Density-matrix bounds for germane (GeH₄) as its Ge–H bonds stretch, (8e, 8o)

The model geometry is Td, with these bond lengths in Å: each Ge–H 1.53. From there Ge–H1, Ge–H2, Ge–H3 and Ge–H4 are set to r = 1.3, 1.53, 1.8, 2.2, 2.6, 3.1 and 3.8 Å, the pieces moving rigidly. At each point H is the Coulomb Hamiltonian of 8 electrons in the 8 natural orbitals of a ¹A₁ CASSCF/cc-pVDZ solution, with 14 inner orbitals (7 a₁, 1 a₂, 3 b₁, 3 b₂) kept full. This finite model is defined by its integrals in double precision, and its lower bounds say nothing about the continuum.

Orbitals at 1.53 Å (C2v labels; main atomic weights):
1 (a₁): σ(Ge–H); Ge 4s 54%, H 1s 45%
2 (a₁): σ(Ge–H); H 1s 57%, Ge 4p 42%
3 (b₁): σ(Ge–H1, Ge–H2); H1/H2 1s 57%, Ge 4p 42%
4 (b₂): σ(Ge–H3, Ge–H4); H3/H4 1s 57%, Ge 4p 42%
5 (a₁): σ*(Ge–H); H 1s 51%, Ge 4s 45%
6 (a₁): σ*(Ge–H); Ge 4p 55%, H 1s 41%
7 (b₁): σ*(Ge–H1, Ge–H2); Ge 4p 55%, H1/H2 1s 41%
8 (b₂): σ*(Ge–H3, Ge–H4); Ge 4p 55%, H3/H4 1s 41%

E(r) is H's lowest singlet eigenvalue, in millihartree (mEh) from −2077.642 hartree. The correlation energy will mean its depth below the restricted Hartree–Fock solution of H that is reached from Φ, the closed-shell determinant of these orbitals with most weight in that state. How do the lower bounds hold up along this path, and do MP2 or coupled cluster fall below them?

Energy bounds are rounded outwards (lower ones down, upper ones up), and MP2, CCSD and CCSD(T) energies towards E. The bounds' gaps, and the percentages that follow, come from the printed numbers.

⟨H⟩ is linear in the one- and two-electron density matrices (the moments), so its minimum under conditions that every state obeys is a lower bound, here certified in interval arithmetic. The minimizing moments are called the optimum. With annihilators a, occupations n = a†a and their total N, ⟨B†B⟩ ≥ 0 for any linear combination B of monomials aa (D), a†a† (Q) or a†a (G). For aaa (T1) or a†aa (T2), the three-electron terms cancel in ⟨B†B + BB†⟩ ≥ 0. The moments are spin-invariant, and obey the sum rules ⟨X(N − 8)⟩ = ⟨XS_z⟩ = 0 for X = 1 or a†a.

Full CI gives the trial state Ψ (¹A₁), which is numerically exact, so the gaps below are the lower bounds' own slack.
r | natural occupations | weight of Φ | correlation energy | E ≤
1.3 Å | 1.99 1.98 1.98 1.98 0.02 0.01 0.01 0.01 | 0.97 | 48.3 | 58.723
1.53 Å | 1.99 1.97 1.97 1.97 0.03 0.02 0.02 0.02 | 0.96 | 58.9 | −59.433
1.8 Å | 1.98 1.95 1.95 1.95 0.07 0.03 0.03 0.03 | 0.92 | 82.5 | −13.338
2.2 Å | 1.96 1.86 1.86 1.86 0.23 0.08 0.08 0.08 | 0.78 | 139 | 138.014
2.6 Å | 1.96 1.66 1.66 1.66 0.54 0.17 0.17 0.17 | 0.55 | 221 | 251.54
3.1 Å | 1.97 1.37 1.37 1.37 0.84 0.36 0.36 0.36 | 0.29 | 342 | 317.44
3.8 Å | 1.97 1.10 1.10 1.10 0.97 0.59 0.59 0.59 | 0.08 | 493 | 342.959

Lower bounds, with each gap as a share of the correlation energy:
r | DQ | DQG | DQG+T1 | DQG+T1+T2
1.3 Å | −19.4 (162%) | 46.98 (24%) | 56.925 (3.7%) | 58.660 (0.13%)
1.53 Å | −124.9 (111%) | −70.99 (20%) | −61.323 (3.2%) | −59.506 (0.12%)
1.8 Å | −103.6 (109%) | −26.64 (16%) | −15.90 (3.1%) | −13.487 (0.18%)
2.2 Å | −55.4 (139%) | 116.7 (15%) | 132.33 (4.1%) | 137.289 (0.52%)
2.6 Å | −236 (221%) | 224.0 (12%) | 241.74 (4.4%) | 249.47 (0.94%)
3.1 Å | −371 (201%) | 295.0 (6.6%) | 306.20 (3.3%) | 314.23 (0.94%)
3.8 Å | −495 (170%) | 331.58 (2.3%) | 336.71 (1.3%) | 341.137 (0.37%)
mean seconds | 0.07 | 0.1 | 0.3 | 1.7

Next is the DQG optimum, uncertified. An eigenvalue is the least value of a condition's mean square over B with coefficients of norm 1 (– if above −10⁻⁵). At 3.1 Å and 3.8 Å another singlet is so close that the optimum may resemble a mixture of states.
r | DQG gap | largest difference from Ψ's occupations | T1 eigenvalue | T2 eigenvalue | gap closed by T1
1.3 Å | 11.743 | 0.010 | −0.0075 | −0.013 | 85%
1.53 Å | 11.557 | 0.011 | −0.0097 | −0.017 | 84%
1.8 Å | 13.302 | 0.015 | −0.013 | −0.021 | 81%
2.2 Å | 21.314 | 0.034 | −0.024 | −0.035 | 73%
2.6 Å | 27.54 | 0.072 | −0.044 | −0.062 | 64%
3.1 Å | 22.44 | 0.066 | −0.068 | −0.11 | 50%
3.8 Å | 11.379 | 0.049 | −0.088 | −0.16 | 45%

At 1.53 Å, Ψ has the leading weights |22220000⟩ 0.955, |21121010⟩ 0.0035, |21211001⟩ 0.0035 (digits are occupations of that point's natural orbitals, in order). The DQG optimum violates T1, for example on orbitals 1 [σ(Ge–H)], 7 [σ*(Ge–H1, Ge–H2)] and 8 [σ*(Ge–H3, Ge–H4)]. For B = a₈↓a₇↑a₁↑ (braces are anticommutators), {B†, B} = n₁↑n₇↑n₈↓ + (1−n₁↑)(1−n₇↑)(1−n₈↓) = 1 − n₁↑ − n₇↑ − n₈↓ + n₁↑n₇↑ + n₁↑n₈↓ + n₇↑n₈↓ has the mean 0.004 in Ψ, but −0.002 in that optimum. Alone, this inequality gives E ≥ −70.95, closing 0.3% of the gap.

That optimum also violates T2, for example on orbitals 1 [σ(Ge–H)], 3 [σ(Ge–H1, Ge–H2)] and 8 [σ*(Ge–H3, Ge–H4)]. For B = a†₃↓a₈↓a₁↑, {B†, B} = n₁↑(1−n₃↓)n₈↓ + (1−n₁↑)n₃↓(1−n₈↓) = n₃↓ − n₁↑n₃↓ + n₁↑n₈↓ − n₃↓n₈↓ has the mean 0.004 in Ψ, but −0.002 in that optimum. Alone, this inequality gives E ≥ −70.96, closing 0.3% of the gap.

At 2.6 Å, where the DQG gap is largest in mEh, Ψ has the leading weights |22220000⟩ 0.547, |21121010⟩ 0.054, |21211001⟩ 0.054. The DQG optimum violates T2, for example on orbitals 1 [Ge 4s] and 5 [σ*(Ge–H)]. For B = a†₁↓a₅↑a₁↑, {B†, B} = n₁↑(1−n₁↓)n₅↑ + (1−n₁↑)n₁↓(1−n₅↑) = n₁↓ − n₁↑n₁↓ + n₁↑n₅↑ − n₁↓n₅↑ has the mean 0.007 in Ψ, but −0.016 in that optimum. Alone, this inequality gives E ≥ 224.3, closing 1.1% of the gap.

That optimum also violates T1, for example on orbitals 2 [σ(Ge–H)] and 5, 6 [σ*(Ge–H)]. Take B₁ = a₆↑a₅↓a₅↑ and B₂ = a₆↑a₂↓a₂↑.
rounded mean of | Ψ | DQG
{B₁†, B₁} = n₅↑n₅↓n₆↑ + (1−n₅↑)(1−n₅↓)(1−n₆↑) = 1 − n₅↑ − n₅↓ − n₆↑ + n₅↑n₅↓ + n₅↑n₆↑ + n₅↓n₆↑ | 0.607 | 0.603
{B₂†, B₂} = n₂↑n₂↓n₆↑ + (1−n₂↑)(1−n₂↓)(1−n₆↑) | 0.105 | 0.042
{B₁†, B₂} = [n₆↑ + (1−n₆↑)]a†₅↑a†₅↓a₂↓a₂↑ = a†₅↑a†₅↓a₂↓a₂↑ | −0.166 | −0.191
In the last column the cross term's size exceeds the Cauchy–Schwarz limit √(0.603×0.042) = 0.159. For B = B₁ + 3B₂, ⟨B†B + BB†⟩ = 0.603 + 9×0.042 − 6×0.191 = −0.165, against 0.556 in Ψ. Alone, this 2×2 block gains next to nothing.

At 3.8 Å, Ψ has the leading weights |22220000⟩ 0.082, |21111101⟩ 0.073, |21211001⟩ 0.048. The DQG optimum violates T1, for example on orbitals 2 [σ(Ge–H)], 3 [σ(Ge–H3, Ge–H4)], 4 [σ(Ge–H1, Ge–H2)] and 6, 8 [on Ge]. Take B₁ = a₃↓a₃↑a₂↑, B₂ = a₄↓a₄↑a₂↑, B₃ = a₈↓a₄↑a₂↑ and B₄ = a₆↓a₃↑a₂↑.
rounded mean of | Ψ | DQG
{B₁†, B₁} = n₂↑n₃↑n₃↓ + (1−n₂↑)(1−n₃↑)(1−n₃↓) = 1 − n₂↑ − n₃↑ − n₃↓ + n₂↑n₃↑ + n₂↑n₃↓ + n₃↑n₃↓ | 0.283 | 0.255
{B₂†, B₂} = n₂↑n₄↑n₄↓ + (1−n₂↑)(1−n₄↑)(1−n₄↓) | 0.283 | 0.255
{B₃†, B₃} = n₂↑n₄↑n₈↓ + (1−n₂↑)(1−n₄↑)(1−n₈↓) | 0.185 | 0.106
{B₄†, B₄} = n₂↑n₃↑n₆↓ + (1−n₂↑)(1−n₃↑)(1−n₆↓) | 0.185 | 0.106
{B₁†, B₂} = [n₂↑ + (1−n₂↑)]a†₃↑a†₃↓a₄↓a₄↑ = a†₃↑a†₃↓a₄↓a₄↑ | 0.001 | 0.045
{B₁†, B₃} = [n₂↑ + (1−n₂↑)]a†₃↑a†₃↓a₈↓a₄↑ = a†₃↑a†₃↓a₈↓a₄↑ | 0.001 | −0.034
{B₁†, B₄} = [n₂↑n₃↑ − (1−n₂↑)(1−n₃↑)]a†₃↓a₆↓ = −(1 − n₂↑ − n₃↑)a†₃↓a₆↓ | −0.133 | −0.170
{B₂†, B₃} = [n₂↑n₄↑ − (1−n₂↑)(1−n₄↑)]a†₄↓a₈↓ = −(1 − n₂↑ − n₄↑)a†₄↓a₈↓ | 0.133 | 0.170
{B₂†, B₄} = [n₂↑ + (1−n₂↑)]a†₄↑a†₄↓a₆↓a₃↑ = a†₄↑a†₄↓a₆↓a₃↑ | −0.001 | 0.034
{B₃†, B₄} = [n₂↑ + (1−n₂↑)]a†₄↑a†₈↓a₆↓a₃↑ = a†₄↑a†₈↓a₆↓a₃↑ | −0.001 | −0.009
For B = B₁ − B₂ + B₃ + B₄, the last column gives ⟨B†B + BB†⟩ = 0.255 + 0.255 + 0.106 + 0.106 − 2×0.045 − 2×0.034 − 2×0.170 − 2×0.170 − 2×0.034 − 2×0.009 = −0.202, against 0.404 in Ψ. Alone, this 4×4 block gains next to nothing.

MP2, CCSD (iterated from the CISD amplitudes) and CCSD(T) are floating-point values for the same H, on the restricted Hartree–Fock solution that Φ relaxes to. A – means that the method was not run, the reference being too poor, or did not converge.
r | HOMO–LUMO gap (hartree) | MP2 | CCSD | CCSD(T)
1.3 Å | 1.10 | 73.3 | 58.919 | 58.780
1.53 Å | 0.91 | −38.9 | −59.10 | −59.319
1.8 Å | 0.64 | 19.1 | −12.42 | −12.98
2.2 Å | 0.40 | 200.2 | 143.1 | 140.1
2.6 Å | 0.26 | 358.2 | 273.1 | 259.7
3.1 Å | 0.17 | 475.6 | 379.4 | 330.4
3.8 Å | 0.12 | 526.2 | – | –
All the values shown lie above the upper bounds, and so above E.

One point's lower bound and another's upper bound enclose E(3.8 Å) − E(1.53 Å), which the trial energies put at 402.392.
conditions | at least | at most | width over that
DQG | 331.58 − (−59.433) = 391.013 | 342.959 − (−70.99) = 413.949 | 5.7%
DQG+T1 | 336.71 − (−59.433) = 396.143 | 342.959 − (−61.323) = 404.282 | 2.0%
DQG+T1+T2 | 341.137 − (−59.433) = 400.57 | 342.959 − (−59.506) = 402.465 | 0.47%
DQG proves that 1.53 Å is the lowest of these points in this orbital space, whereas DQ cannot rule out 1.8 Å, 2.6 Å, 3.1 Å or 3.8 Å.